Bound states of a tree with seven attractive vertices and three leads

The wires are AB, AC, CE, EH, GI, IJ, IL, JK of length 1; CD, DG, EF of length 2. Half-infinite leads start at D, G and I. A continuous ψ has the energy ∫ψ′² + Σαψ(vertex)², with α = −3 at B, C, H and L; α = −2 at A, I and J; α = 0 at G; α = 2 at D, E, F and K. Count the levels λ = −κ² below the continuum, and bound them.

Bounds on λ and κ are rounded outwards (lower ones down, upper ones up), and for the supersolution κ coth κℓ is rounded down and κ/sinh κℓ up. Percentages and factors come from the printed bounds, and are rounded up.

For given vertex values, named after the vertices, the least energy is approached with ψ linear on the wires and nearly constant on the leads:

−2B² − C²/2 + 3D² + 9E²/2 + 5F²/2 + 3G²/2 − 2H² + I² + 3K² − 2L² − 2AB − 2AC − CD − 2CE − DG − EF − 2EH − 2GI − 2IJ − 2IL − 2JK
= −2(B + A/2)² + (1/2)(A − 2C)² + (5/2)(F − E/5)² − 2(H + E/2)² + (49/10)(E − 10C/49)² − (265/98)(C + 49D/265)² + (1639/530)(D − 265G/1639)² + (2326/1639)(G − 1639I/2326)² + 3(K − J/3)² − (1/3)(J + 3I)² + (7665/2326)(I − 2326L/7665)² − (17656/7665)L².

With five negative squares, there are exactly five negative levels.

Cutting every wire at its midpoint lowers all levels, and forcing ψ = 0 at a vertex's neighbours raises the lowest. Either way, each attractive vertex is left at the centre of a star, whose κ solves one equation.

vertex | cut star | pinned star
A, J | κ[2 tanh(κ/2)] = 2, κ ≤ 1.544 | unbound: Σ1/ℓ = 2 ≥ 2
B, H, L | κ[tanh(κ/2)] = 3, κ ≤ 3.244 | κ[coth(κ)] = 3, κ ≥ 2.98
C | κ[2 tanh(κ/2) + tanh(κ)] = 3, κ ≤ 1.421 | κ[2 coth(κ) + coth(2κ)] = 3, κ ≥ 0.631
I | κ[1 + 3 tanh(κ/2)] = 2, κ ≤ 0.889 | unbound: Σ1/ℓ = 3 ≥ 2

So −10.6 ≤ λ₁ ≤ −8.88.

For given vertex values, the least energy plus κ²∫ψ² is a quadratic form. Its matrix Q has the diagonal α + κ×(leads) + Σκ coth κℓ and the off-diagonals −κ/sinh κℓ. At κ = 3.01, (κ coth κℓ, κ/sinh κℓ) is (3.024, 0.298) for ℓ = 1; (3.010, 0.015) for ℓ = 2. Rounded down and applied to (4, 50, 1, 1, 1, 1, 1, 13, 1, 1, 1, 13), Q gives

A: 4.048×4 − 0.298×(50 + 1) = 0.994
B: 0.024×50 − 0.298×4 = 0.008
C: 6.058×1 − 0.298×(4 + 1) − 0.015×1 = 4.553
D: 11.030×1 − 0.015×(1 + 1) = 11
E: 11.058×1 − 0.298×(1 + 13) − 0.015×1 = 6.871
F: 5.010×1 − 0.015×1 = 4.995
G: 9.044×1 − 0.015×1 − 0.298×1 = 8.731
H: 0.024×13 − 0.298×1 = 0.014
I: 10.082×1 − 0.298×(1 + 1 + 13) = 5.612
J: 4.048×1 − 0.298×(1 + 1) = 3.452
K: 5.024×1 − 0.298×1 = 4.726
L: 0.024×13 − 0.298×1 = 0.014

Such a positive vector with no negative row (a supersolution) makes Q positive semidefinite, so λ₁ ≥ −9.0601. In general Q has one negative pivot for each level below −κ². Take the pivots from A to L.

At κ = 3.008 they are 4.05, 0.00078, 5.42, 11.0, 11.0, 5.01, 9.04, 0.015, 10.1, 4.04, 5.00, 0.014, and at 3.007 the negative one is B's −0.00024, so −9.0481 ≤ λ₁ ≤ −9.0420.
At κ = 2.994 they are 4.02, −0.013, 6.03, 11.0, 11.0, 4.99, 9.00, 0.00084, 10.0, 4.01, 4.99, 8.9×10⁻⁶, and at 2.993 the negative ones are B's −0.014, H's −0.00015 and L's −0.00098, so −8.9641 ≤ λ₂, λ₃ ≤ −8.9580.
At κ = 1.048 they are 0.684, −2.69, 0.130, 4.68, −0.268, 3.34, 3.49, 0.743, 2.87, 0.439, 1.74, −2.17, and at 1.047 the negative ones are B's −2.7, E's −0.44, H's −0.16 and L's −2.2, so −1.0984 ≤ λ₄ ≤ −1.0962.
At κ = 0.896 they are 0.509, −3.26, −0.355, 5.06, 7.51, 2.93, 3.08, −1.85, 2.41, 0.189, −0.828, 0.065, and at 0.895 the negative ones are B's −3.3, C's −0.36, H's −1.8, K's −0.87 and L's −0.0068, so −0.8029 ≤ λ₅ ≤ −0.8010.

Against those upper bounds, κ² of the deepest cut stars overstates the binding energies by at most 17%, 18%, 18%, a factor of 2.2 and a factor of 3.0, and the supersolution, with κ set just above the numerical ground state's, overstates the first by at most 0.21%.